Stability against breakup of charges (+3, +1, −1, −3) of masses (10, 3, 1.5, 1)

Four point charges move in continuous three-dimensional space, with H = Σ pᵢ²/2mᵢ + Σᵢ<ⱼ qᵢqⱼ/rᵢⱼ and ħ = 1. Particles 1 to 4 have charges +3, +1, −1, −3 and masses 10, 3, 1.5, 1. E is the bottom of the spectrum, at zero total momentum. Labels such as 13 name groups of particles. Is there a bound state, and by how much?

All bounds are rounded outwards (lower ones down, upper ones up). Percentages come from the printed numbers and, except the first trial function's, are rounded down.

By the HVZ theorem the continuum starts at the lowest breakup into two fragments. A trial energy proves binding only against lower bounds on those. A fragment with no attraction counts as 0, and a pair with attraction −g/r and ν = 1/mᵢ + 1/mⱼ has −g²/(2ν). Triples are bounded below by a verified local energy (Barta) or by their pairs. Upper bounds come from Gaussians or from their own breakups. Rounded outwards:
13: g = 3, ν = 23/30, energy [−5.86957, −5.86956]
14: g = 9, ν = 1.1, energy [−36.81819, −36.81818]
23: g = 1, ν = 1, energy −0.5
24: g = 3, ν = 4/3, energy −3.375
123: [−5.87928, −5.86956], not shown to be below its pair 13
124: [−36.87072, −36.81818], not shown to be below its pair 14
134: [−36.86592, −36.81818], not shown to be below its pair 14
234: [−3.38076, −3.37500], not shown to be below its pair 24

The breakups are:
fragments | their charges | energy
14 + 23 | 0, 0 | [−37.31819, −37.31818]
134 + 2 | −1, +1 | [−36.86592, −36.81818]
124 + 3 | +1, −1 | [−36.87072, −36.81818]
13 + 24 | +2, −2 | [−9.24457, −9.24456]
123 + 4 | +3, −3 | [−5.87928, −5.86956]
234 + 1 | −3, +3 | [−3.38076, −3.37500]
12 + 34 | +4, −4 | 0
The lowest is 14 + 23.

A first trial function is exp(−Σ aᵢⱼrᵢⱼ²), with a₁₃ = 0.029, a₁₄ = 19, a₂₃ = 0.28, a₂₄ = 0.0097 and the rest zero. Its kinetic energy is (3/2)Σaν ≈ (3/2)(0.029 × 23/30 + 19 × 1.1 + 0.28 × 1 + 0.0097 × 4/3) ≈ 31.8. Each ⟨1/r⟩ is √(8/(πΩ)), where Ω is the pair's resistance in a network of conductances aᵢⱼ: Ω₁₂ = 27.80, Ω₁₃ = 26.06, Ω₁₄ = 0.05261, Ω₂₃ = 3.481, Ω₂₄ = 27.82, Ω₃₄ = 26.09. The potential energy is 3 × 0.3027 − 3 × 0.3126 − 9 × 6.957 − 0.8553 − 3 × 0.3025 + 3 × 0.3124 ≈ −63.5. The total, about −31.7, is 15% short of −37.31819.

Sums of such Gaussians, with every aᵢⱼ locally optimized as a random search adds terms, under a growing cap on their widths, give in ball arithmetic the upper bounds U. Margins are relative, and rounded down.
Gaussians | U | margin below −37.31819 | seconds
1 | −31.675 | −15.2% | 0.08
3 | −37.019 | −0.802% | 0.3
8 | −37.284 | −0.0917% | 0.9
20 | −37.31654 | −0.00443% | 1.8
60 | −37.31792 | −7.24×10⁻⁴% | 3.4
200 | −37.31811 | −2.15×10⁻⁴% | 14
With one Gaussian, this search's gain over the function above is lost in the rounding.

The best U stays 7.0×10⁻⁵ above the fragments' upper bound, with ⟨r₃₄⟩ = 76 in the last trial state. So no binding is found, though these bounds don't exclude it. A separate splitting of H into triples gives E ≥ −37.46, so the binding energy is at most 0.142.